# A lower bound that keeps the on-site repulsion, by freezing one spin at a time: one C–C π bond and one C–H σ bond of 1,4-pentadiene

1,4-pentadiene (C₅H₈, SMILES C=CCC=C, with its heavy atoms numbered from the left). Bond lengths in Å: C4–C5 1.32; C5–H13 1.08. We keep 4 electrons in 4 atom-centred combinations of RHF/6-31G* orbitals, and freeze the other 34. They are 1 = sp(C5→H13), 2 = s(H13), 3 = p(C4), 4 = p(C5). Only the Coulomb integrals (pp|qq) and the larger exchange integrals (pq|pq) are kept, and the mean field of the others is included in h.

H = Σ h_pq E_pq + ½ Σ (pq|rs) (E_pq E_rs − δ_qr E_ps), where E_pq = a†_p↑ a_q↑ + a†_p↓ a_q↓. It is defined by these rounded integrals, in units of 10 millihartree, with h_pq = h_qp and (pq|rs) = (qp|rs) = (rs|pq). Any others are zero.
h11 = −187, h22 = −146, h33 = −124, h44 = −166, h12 = −42, h34 = −16
(11|11) = 82, (11|22) = 50, (11|33) = 32, (11|44) = 60, (22|22) = 82, (22|33) = 23, (22|44) = 37, (33|33) = 62, (33|44) = 34, (44|44) = 60
(14|14) = 6

Proved bounds are rounded outwards, gaps and percentages come from the printed bounds, and a number after “at most” is rounded up. Means, estimates and other approximate numbers below are rounded one at a time, so a list of them can miss its exact total in the last digit, and one that shows as zero may just be small.

The aim is to bound the lowest energy E of 4 electrons from below, by an argument whose matrices have only one row for each orbital. Write n1 = E_11, T12 = E_12 + E_21 and so on, and |A|² = A†A.

## A trial state

For an upper bound use a Gutzwiller state ψ. Start from the determinant with these molecular orbitals, given as unnormalized combinations of orbitals 1 to 4:
two electrons in each of (10, 9, 0, 0) and (0, 0, 19, 20)
Expand it in occupations of the original orbitals, and multiply each term by g_p for every doubly occupied p, with g = (0.8, 0.85, 0.65, 0.65).
Summing exactly over its 16 determinants gives, for the occupations and the main hops,
⟨n1⟩ ≈ 1.06, ⟨n2⟩ ≈ 0.94, ⟨n3⟩ ≈ 0.97, ⟨n4⟩ ≈ 1.03, ⟨T12⟩ ≈ 1.96, ⟨T14⟩ ≈ 0.00, ⟨T34⟩ ≈ 1.83
The one-electron part of H has the mean −738.32 and the repulsion 257.03, both rounded up, so E ≤ −481.29.

## Dropping the fluctuations

Measure the charges from round values near their means, δn = n − (1.1, 0.9, 1, 1), and let W = ½ Σ (pp|qq) δn_p δn_q, summed over all p and q. Each exchange integral contributes ½ (pq|pq)(T_pq² − n_p − n_q) to H. Centre its square in the same way, and let
X = 3 T14²
Then
H − W − X = −382.52 − 3.8 n1 + 1.8 n2 − 3.1 n3 − 5.7 n4 − 42 T12 − 16 T34
Call the matrix of this one-electron operator F. Its eigenvalues, rounded down and checked exactly, are −43.1, −20.46, 11.65 and 41.09. The Coulomb matrix (pp|qq) is positive definite, so dropping W and X and filling the lowest levels gives Onsager's bound, E ≥ −382.52 − 2·43.1 − 2·20.46 = −509.64.

That is about 28.35 below the upper bound, and ⟨W⟩ in ψ accounts for 21.00 of it, because hopping keeps the charges fluctuating:
⟨δn1²⟩ ≈ 0.41, ⟨δn2²⟩ ≈ 0.41, ⟨δn3²⟩ ≈ 0.30, ⟨δn4²⟩ ≈ 0.30

## How much on-site repulsion can be kept

The next argument can handle on-site terms ½ u_p δn_p², so take as much of them out of W as leaves the rest a sum of squares. Then Σ u_p c_p² can't exceed Σ (pp|qq) c_p c_q for any charges c that add up to zero. The tightest limits from moving one charge between two orbitals, along with the tightest for each orbital, are
u1 + u2 ≤ 64, u1 + u4 ≤ 22, u3 + u4 ≤ 54
W is smallest on a pattern of charges near c = (−3, 0, −1, 4), which gives the limit 9 u1 + u3 + 16 u4 ≤ 240.
Each unit of u_p gains about ½ ⟨δn_p²⟩, and the estimates here use unrounded values. Equal values can go up to about 9.1, for an estimated gain of 6.4. By this estimate, it is better to spend where the fluctuation is largest for its coefficient in these limits. Within the limits from every possible c, we maximize a weighted sum of the √(u_p + ū), where ū is the limit for equal values. We try weighting by the fluctuations, and then by how fast each u_p raises the next argument's bound, and keep the u with the higher bound. Tuning numerically gives
u = (5, 47, 26, 7), with an estimated gain of 15.5.
With these values, the rest of W is smallest on a pattern of charges near c = (2, −1, 1, −2), which gives the limit 4 u1 + u2 + u3 + 4 u4 ≤ 126.
The δn add up to zero, so eliminate δn4 from W′ = W − ½ Σ u_p δn_p² and complete the square in each of the others in turn. The weights are about 5.0, 5.2 and 1.3, all positive, so W′ ≥ 0, and dropping it leaves a Hubbard model.

## Freezing one spin at a time

Let z_p = n_p − 1 and s_pσ = 2 a†_pσ a_pσ − 1, which is ±1. Then ½ u_p z_p² = Δ_p (1 + s_p↑ s_p↓), with Δ = u/4. Following Langer and Mattis, give half of this interaction to each spin. The up electrons then move in a potential ±Δ_p that the down electrons set:
K↑ = Σ M_pq (a†_p↑ a_q↑ − ½ δ_pq), with M_pq = f_pq + δ_pq Δ_p s_p↓,
and likewise for K↓. Off the diagonal, f = F. On it, f_pp = F_pp − u_p z̄_p − μ − v_p, where z̄ = z − δn is roughly the mean of z, and μ is a chemical potential, which is tuned, and usually puts zero between the filled and empty eigenvalues of f, or near a half-filled one. The terms v_p z_p are held back to cancel ones that the squares will produce, so v is adjusted to match those, both before and after the squares are rounded. Take
Δ = (1.25, 11.75, 6.5, 1.75)
z̄ = (0.1, −0.1, 0, 0)
μ = −5
v = (−0.1, 1.5, 0.5, −0.1)
Then f has the diagonal (0.8, 10, 1.4, −0.6). The constant gains tr F + Σ Δ + ½ Σ u z̄² + μ Σ z, and becomes −382.52 − 10.8 + 21.25 + 0.26 = −371.81. So
H ≥ K↑ + K↓ − 371.81 − 0.1 z1 + 1.5 z2 + 0.5 z3 − 0.1 z4

For two vectors χ and φ, let C = Σ χ_p a_p↑ and B = Σ (Mφ)_p a_p↑. The s_p↓ commute with every a_q↑, so B†B + BB† is just |Mφ|², and the terms with six fermion operators cancel between these two squares:
|wC + B|² + |wC† − B†|² = w² |χ|² + |Mφ|² + w ([C†, B] + [B†, C])
If the χ and φ run over dual bases, the commutators add up to 4K↑. Since s² = 1, |Mφ|² = φ·Qφ + 2 Σ Δ_p φ_p (fφ)_p s_p↓, where Q = f² + Δ². So, dividing by 4w and adding the two spins,
K↑ + K↓ ≥ −Σ (w |χ|² + φ·Qφ/w)/2 − Σ r_p z_p, with r_p = Δ_p Σ φ_p (fφ)_p/w,
where the unlabelled sums run over the basis, and each member has its own w > 0. Call the first sum the cost. The lower triangle of Q, rounded, is
1: 1766
2: −454, 2002
3: 0, 0, 300
4: 0, 0, −13, 259

## Choosing the basis

The simplest choice makes χ = φ each orbital in turn, with w = √Q_pp. The cost is then about 42.0 + 44.7 + 17.3 + 16.1 = 120.1, which would give about −491.9 if the terms in z still cancelled. That wastes the off-diagonal part of Q. Replacing the basis vector φ⁽ᵏ⁾ by φ⁽ᵏ⁾ − x φ⁽ʲ⁾, and χ⁽ʲ⁾ by χ⁽ʲ⁾ + x χ⁽ᵏ⁾, keeps the bases dual. To second order it is best at x = Q_jk/(w_j (w_j + w_k)), where it gains Q_jk²/(2 w_j w_k (w_j + w_k)). These are the pairs with a Q_jk that is not rounded to zero, or the twelve largest if there are more, worked out from the unrounded Q.

| j, k | x | estimated gain |
| --- | --- | --- |
| 1, 2 | −0.12 | 0.63 |
| 3, 4 | −0.02 | 0.01 |

No basis can bring the cost below the trace of √Q, which is about 119.6. That is reached when Σ w χχᵀ = √Q, so take the χ from completing squares in √Q, which to first order gives the x above. We choose the basis before the last adjustment of v, and so with a Q slightly different from the one shown. The dual vectors φ form a triangular matrix. Round it to one decimal, move entries below its diagonal by 0.1 where that lowers the cost, and drop those that gain almost nothing. The χ are then the exact duals of the φ, and are shown rounded. Each w is near √(φ·Qφ/|χ|²), and each cost (w |χ|² + φ·Qφ/w)/2 is rounded up.

| φ | χ | φ·Qφ | w | cost |
| --- | --- | --- | --- | --- |
| (1, 0, 0, 0) | (1, −0.1, 0, 0) | 1766 | 42 | 42.24 |
| (0.1, 1, 0, 0) | (0, 1, 0, 0) | 1929 | 44 | 43.93 |
| (0, 0, 1, 0) | (0, 0, 1, 0) | 300 | 17 | 17.33 |
| (0, 0, 0, 1) | (0, 0, 0, 1) | 259.4 | 16 | 16.11 |

They give r ≈ (−0.095, 1.549, 0.535, −0.066). Since |z_p| ≤ 1, what is left of Σ (v_p − r_p) z_p is at least −0.13. Hence
E ≥ −371.81 − 42.24 − 43.93 − 17.33 − 16.11 − 0.13 = −491.55
which closes 64% of the gap between Onsager's bound and the upper bound.

## Where the slack is

The lower bound is at most 10.26 below the upper bound. Evaluating each nonnegative part in ψ shows where that slack lies.

| part | slack |
| --- | --- |
| W′, the repulsion that was dropped | 5.55 |
| X, the exchange squares | 2.99 |
| the squares of the first row | 0.55 |
| the squares of the second row | 0.22 |
| the squares of the third row | 0.03 |
| the squares of the fourth row | 0.76 |
| rounding, and the leftover terms in z | 0.15 |
| rounding of the total and of the rows above | 0.01 |

## Result

So −491.55 ≤ E ≤ −481.29 is proved for this Hamiltonian. The window is 10.26 wide (about 103 millihartree). Diagonalizing in floating point gives E ≈ −481.60, which isn't part of the proof.

# The same method for one C–C π bond and one C–H σ bond of 1,4-pentadiene with its C4–C5 bond stretched to 1.75 Å

1,4-pentadiene (C₅H₈, SMILES C=CCC=C, with its heavy atoms numbered from the left), with its C4–C5 bond stretched from 1.32 to 1.75 Å. Bond lengths in Å: C5–H13 1.08. We keep 4 electrons in 4 atom-centred combinations of RHF/6-31G* orbitals, and freeze the other 34. They are 1 = sp(C5→H13), 2 = s(H13), 3 = p(C4), 4 = p(C5). Only the Coulomb integrals (pp|qq) and the larger exchange integrals (pq|pq) are kept, and the mean field of the others is included in h.

H = Σ h_pq E_pq + ½ Σ (pq|rs) (E_pq E_rs − δ_qr E_ps), where E_pq = a†_p↑ a_q↑ + a†_p↓ a_q↓. It is defined by these rounded integrals, in units of 10 millihartree, with h_pq = h_qp and (pq|rs) = (qp|rs) = (rs|pq). Any others are zero.
h11 = −184, h22 = −144, h33 = −109, h44 = −158, h12 = −42, h34 = −9
(11|11) = 82, (11|22) = 51, (11|33) = 26, (11|44) = 58, (22|22) = 82, (22|33) = 20, (22|44) = 37, (33|33) = 58, (33|44) = 28, (44|44) = 56
(14|14) = 7

The aim is to bound the lowest energy E of 4 electrons from below, by an argument whose matrices have only one row for each orbital.

## A trial state

For an upper bound use a Gutzwiller state ψ. Start from the determinant with these molecular orbitals, given as unnormalized combinations of orbitals 1 to 4:
two electrons in each of (5, 4, 0, 0) and (0, 0, 1, 1)
Expand it in occupations of the original orbitals, and multiply each term by g_p for every doubly occupied p, with g = (0.8, 0.9, 0.5, 0.5).
Summing exactly over its 16 determinants gives, for the occupations and the main hops,
⟨n1⟩ ≈ 1.14, ⟨n2⟩ ≈ 0.86, ⟨n3⟩ ≈ 1.00, ⟨n4⟩ ≈ 1.00, ⟨T12⟩ ≈ 1.96, ⟨T14⟩ ≈ 0.00, ⟨T34⟩ ≈ 1.60
The one-electron part of H has the mean −697.00 and the repulsion 238.90, both rounded up, so E ≤ −458.10.

## Dropping the fluctuations

Measure the charges from round values near their means, δn = n − (1.1, 0.9, 1, 1), and let W = ½ Σ (pp|qq) δn_p δn_q, summed over all p and q. Each exchange integral contributes ½ (pq|pq)(T_pq² − n_p − n_q) to H. Centre its square in the same way, and let
X = 3.5 T14²
Then
H − W − X = −362.01 − 8.4 n1 + 1.9 n2 − 5.4 n3 − 8.4 n4 − 42 T12 − 9 T34
Its eigenvalues, rounded down and checked exactly, are −45.57, −16.03, 2.22 and 39.06. The Coulomb matrix (pp|qq) is positive definite, so dropping W and X and filling the lowest levels gives Onsager's bound, E ≥ −362.01 − 2·45.57 − 2·16.03 = −485.21.

That is about 27.11 below the upper bound, and ⟨W⟩ in ψ accounts for 18.64 of it, because hopping keeps the charges fluctuating:
⟨δn1²⟩ ≈ 0.41, ⟨δn2²⟩ ≈ 0.41, ⟨δn3²⟩ ≈ 0.20, ⟨δn4²⟩ ≈ 0.20

## How much on-site repulsion can be kept

The next argument can handle on-site terms ½ u_p δn_p², so take as much of them out of W as leaves the rest a sum of squares. Then Σ u_p c_p² can't exceed Σ (pp|qq) c_p c_q for any charges c that add up to zero. The tightest limits from moving one charge between two orbitals, along with the tightest for each orbital, are
u1 + u2 ≤ 62, u1 + u4 ≤ 22, u3 + u4 ≤ 58
W is smallest on a pattern of charges near c = (−3, 0, −1, 4), which gives the limit 9 u1 + u3 + 16 u4 ≤ 232.
Equal values can go up to about 8.8, for an estimated gain of 5.4. Tuning numerically gives
u = (2, 51, 16, 11), with an estimated gain of 13.7.
With these values, the rest of W is smallest on a pattern of charges near c = (−2, 1, −1, 2), which gives the limit 4 u1 + u2 + u3 + 4 u4 ≤ 124.
The δn add up to zero, so eliminate δn4 from W′ = W − ½ Σ u_p δn_p² and complete the square in each of the others in turn. The weights are about 4.5, 0.94 and 2.3, all positive, so W′ ≥ 0, and dropping it leaves a Hubbard model.

## Freezing one spin at a time

Take
Δ = (0.5, 12.75, 4, 2.75)
z̄ = (0.1, −0.1, 0, 0)
μ = −7
v = (−0.1, 2.2, 0.5, −0.3)
Then f has the diagonal (−1.5, 11.8, 1.1, −1.1). The constant gains tr F + Σ Δ + ½ Σ u z̄² + μ Σ z, and becomes −362.01 − 20.3 + 20 + 0.265 = −362.045. So
H ≥ K↑ + K↓ − 362.045 − 0.1 z1 + 2.2 z2 + 0.5 z3 − 0.3 z4

The lower triangle of Q, rounded, is
1: 1767
2: −433, 2066
3: 0, 0, 98
4: 0, 0, 0, 90

## Choosing the basis

The simplest choice makes χ = φ each orbital in turn, with w = √Q_pp. The cost is then about 42.0 + 45.5 + 9.9 + 9.5 = 106.9, which would give about −468.9 if the terms in z still cancelled. That wastes the off-diagonal part of Q. These are the pairs with a Q_jk that is not rounded to zero, or the twelve largest if there are more, worked out from the unrounded Q.

| j, k | x | estimated gain |
| --- | --- | --- |
| 1, 2 | −0.12 | 0.56 |

No basis can bring the cost below the trace of √Q, which is about 106.3. That is reached when Σ w χχᵀ = √Q, so take the χ from completing squares in √Q, which to first order gives the x above.

| φ | χ | φ·Qφ | w | cost |
| --- | --- | --- | --- | --- |
| (1, 0, 0, 0) | (1, −0.1, 0, 0) | 1766.5 | 42 | 42.24 |
| (0.1, 1, 0, 0) | (0, 1, 0, 0) | 1997 | 45 | 44.69 |
| (0, 0, 1, 0) | (0, 0, 1, 0) | 98.21 | 9.9 | 9.92 |
| (0, 0, 0, 1) | (0, 0, 0, 1) | 89.8 | 9.5 | 9.48 |

They give r ≈ (−0.065, 2.153, 0.444, −0.318). Since |z_p| ≤ 1, what is left of Σ (v_p − r_p) z_p is at least −0.16. Hence
E ≥ −362.045 − 42.24 − 44.69 − 9.92 − 9.48 − 0.16 = −468.535
which closes 62% of the gap between Onsager's bound and the upper bound.

## Where the slack is

The lower bound is at most 10.44 below the upper bound.

| part | slack |
| --- | --- |
| W′, the repulsion that was dropped | 4.96 |
| X, the exchange squares | 3.50 |
| the squares of the first row | 0.46 |
| the squares of the second row | 0.40 |
| the squares of the third row | 0.31 |
| the squares of the fourth row | 0.62 |
| rounding, and the leftover terms in z | 0.17 |
| rounding of the total and of the rows above | 0.02 |

## Result

So, rounding outwards, −468.54 ≤ E ≤ −458.10 is proved for this Hamiltonian. The window is 10.44 wide (about 104 millihartree). Diagonalizing in floating point gives E ≈ −458.46, which isn't part of the proof.

# The same method for one C–C π bond and one C–H σ bond of 1,4-pentadiene with its C4–C5 bond stretched to 2.90 Å

1,4-pentadiene (C₅H₈, SMILES C=CCC=C, with its heavy atoms numbered from the left), with its C4–C5 bond stretched from 1.32 to 2.90 Å. Bond lengths in Å: C5–H13 1.08. We keep 4 electrons in 4 atom-centred combinations of RHF/6-31G* orbitals, and freeze the other 34. They are 1 = sp(C5→H13), 2 = s(H13), 3 = p(C4), 4 = p(C5). Only the Coulomb integrals (pp|qq) and the larger exchange integrals (pq|pq) are kept, and the mean field of the others is included in h.

H = Σ h_pq E_pq + ½ Σ (pq|rs) (E_pq E_rs − δ_qr E_ps), where E_pq = a†_p↑ a_q↑ + a†_p↓ a_q↓. It is defined by these rounded integrals, in units of 10 millihartree, with h_pq = h_qp and (pq|rs) = (qp|rs) = (rs|pq). Any others are zero.
h11 = −176, h22 = −137, h33 = −88, h44 = −146, h12 = −42, h34 = −3
(11|11) = 82, (11|22) = 50, (11|33) = 17, (11|44) = 57, (22|22) = 80, (22|33) = 15, (22|44) = 36, (33|33) = 56, (33|44) = 18, (44|44) = 54
(14|14) = 7

The aim is to bound the lowest energy E of 4 electrons from below, by an argument whose matrices have only one row for each orbital.

## A trial state

For an upper bound use a Gutzwiller state ψ. Start from the determinant with these molecular orbitals, given as unnormalized combinations of orbitals 1 to 4:
two electrons in each of (20, 17, 0, 0) and (0, 0, 1, 1)
Expand it in occupations of the original orbitals, and multiply each term by g_p for every doubly occupied p, with g = (0.85, 0.85, 0.15, 0.15).
Summing exactly over its 16 determinants gives, for the occupations and the main hops,
⟨n1⟩ ≈ 1.14, ⟨n2⟩ ≈ 0.86, ⟨n3⟩ ≈ 1.00, ⟨n4⟩ ≈ 1.00, ⟨T12⟩ ≈ 1.96, ⟨T14⟩ ≈ 0.00
The one-electron part of H has the mean −636.216 and the repulsion 206.493, both rounded up, so E ≤ −429.72.

## Dropping the fluctuations

Measure the charges from round values near their means, δn = n − (1.1, 0.9, 1, 1), and let W = ½ Σ (pp|qq) δn_p δn_q, summed over all p and q. Each exchange integral contributes ½ (pq|pq)(T_pq² − n_p − n_q) to H. Centre its square in the same way, and let
X = 3.5 T14²
Then
H − W − X = −331.81 − 11.3 n1 + n2 − 9.8 n3 − 9.4 n4 − 42 T12 − 3 T34
Its eigenvalues, rounded down and checked exactly, are −47.6, −12.61, −6.6 and 37.29. The Coulomb matrix (pp|qq) is positive definite, so dropping W and X and filling the lowest levels gives Onsager's bound, E ≥ −331.81 − 2·47.6 − 2·12.61 = −452.23.

That is about 22.51 below the upper bound, and ⟨W⟩ in ψ accounts for 13.68 of it, because hopping keeps the charges fluctuating:
⟨δn1²⟩ ≈ 0.41, ⟨δn2²⟩ ≈ 0.41, ⟨δn3²⟩ ≈ 0.02, ⟨δn4²⟩ ≈ 0.02

## How much on-site repulsion can be kept

The next argument can handle on-site terms ½ u_p δn_p², so take as much of them out of W as leaves the rest a sum of squares. Then Σ u_p c_p² can't exceed Σ (pp|qq) c_p c_q for any charges c that add up to zero. The tightest limits from moving one charge between two orbitals, along with the tightest for each orbital, are
u1 + u2 ≤ 62, u1 + u4 ≤ 22, u2 + u4 ≤ 62, u3 + u4 ≤ 74
W is smallest on a pattern of charges near c = (−3, 0, −1, 4), which gives the limit 9 u1 + u3 + 16 u4 ≤ 248.
Equal values can go up to about 9.3, for an estimated gain of 4.1. Tuning numerically gives
u = (2, 48, 28, 11), with an estimated gain of 10.8.
With these values, the rest of W is smallest on a pattern of charges near c = (2, −1, 1, −2), which gives the limit 4 u1 + u2 + u3 + 4 u4 ≤ 134.
The δn add up to zero, so eliminate δn4 from W′ = W − ½ Σ u_p δn_p² and complete the square in each of the others in turn. The weights are about 4.5, 1.5 and 2.3, all positive, so W′ ≥ 0, and dropping it leaves a Hubbard model.

## Freezing one spin at a time

Take
Δ = (0.5, 12, 7, 2.75)
z̄ = (0.1, −0.1, 0, 0)
μ = −9
v = (−0.1, 2.2, −0.4, −0.2)
Then f has the diagonal (−2.4, 12.6, −0.4, −0.2). The constant gains tr F + Σ Δ + ½ Σ u z̄² + μ Σ z, and becomes −331.81 − 29.5 + 22.25 + 0.25 = −338.81. So
H ≥ K↑ + K↓ − 338.81 − 0.1 z1 + 2.2 z2 − 0.4 z3 − 0.2 z4

The lower triangle of Q, rounded, is
1: 1770
2: −428, 2067
3: 0, 0, 58
4: 0, 0, 2, 17

## Choosing the basis

The simplest choice makes χ = φ each orbital in turn, with w = √Q_pp. The cost is then about 42.1 + 45.5 + 7.6 + 4.1 = 99.3, which would give about −438.1 if the terms in z still cancelled. That wastes the off-diagonal part of Q. These are the pairs with a Q_jk that is not rounded to zero, or the twelve largest if there are more, worked out from the unrounded Q.

| j, k | x | estimated gain |
| --- | --- | --- |
| 1, 2 | −0.12 | 0.55 |
| 3, 4 | 0.02 | 0.00 |

No basis can bring the cost below the trace of √Q, which is about 98.7. That is reached when Σ w χχᵀ = √Q, so take the χ from completing squares in √Q, which to first order gives the x above.

| φ | χ | φ·Qφ | w | cost |
| --- | --- | --- | --- | --- |
| (1, 0, 0, 0) | (1, −0.1, 0, 0) | 1770 | 42 | 42.29 |
| (0.1, 1, 0, 0) | (0, 1, 0, 0) | 1998.8 | 45 | 44.71 |
| (0, 0, 1, 0) | (0, 0, 1, 0) | 58.2 | 7.6 | 7.63 |
| (0, 0, 0, 1) | (0, 0, 0, 1) | 16.6 | 4.1 | 4.08 |

They give r ≈ (−0.076, 2.240, −0.368, −0.134). Since |z_p| ≤ 1, what is left of Σ (v_p − r_p) z_p is at least −0.17. Hence
E ≥ −338.81 − 42.29 − 44.71 − 7.63 − 4.08 − 0.17 = −437.69
which closes 65% of the gap between Onsager's bound and the upper bound.

## Where the slack is

The lower bound is at most 7.97 below the upper bound.

| part | slack |
| --- | --- |
| W′, the repulsion that was dropped | 2.88 |
| X, the exchange squares | 3.50 |
| the squares of the first row | 0.46 |
| the squares of the second row | 0.32 |
| the squares of the third row | 0.05 |
| the squares of the fourth row | 0.57 |
| rounding, and the leftover terms in z | 0.19 |

## Result

So −437.69 ≤ E ≤ −429.72 is proved for this Hamiltonian. The window is 7.97 wide (about 80 millihartree). Diagonalizing in floating point gives E ≈ −430.03, which isn't part of the proof.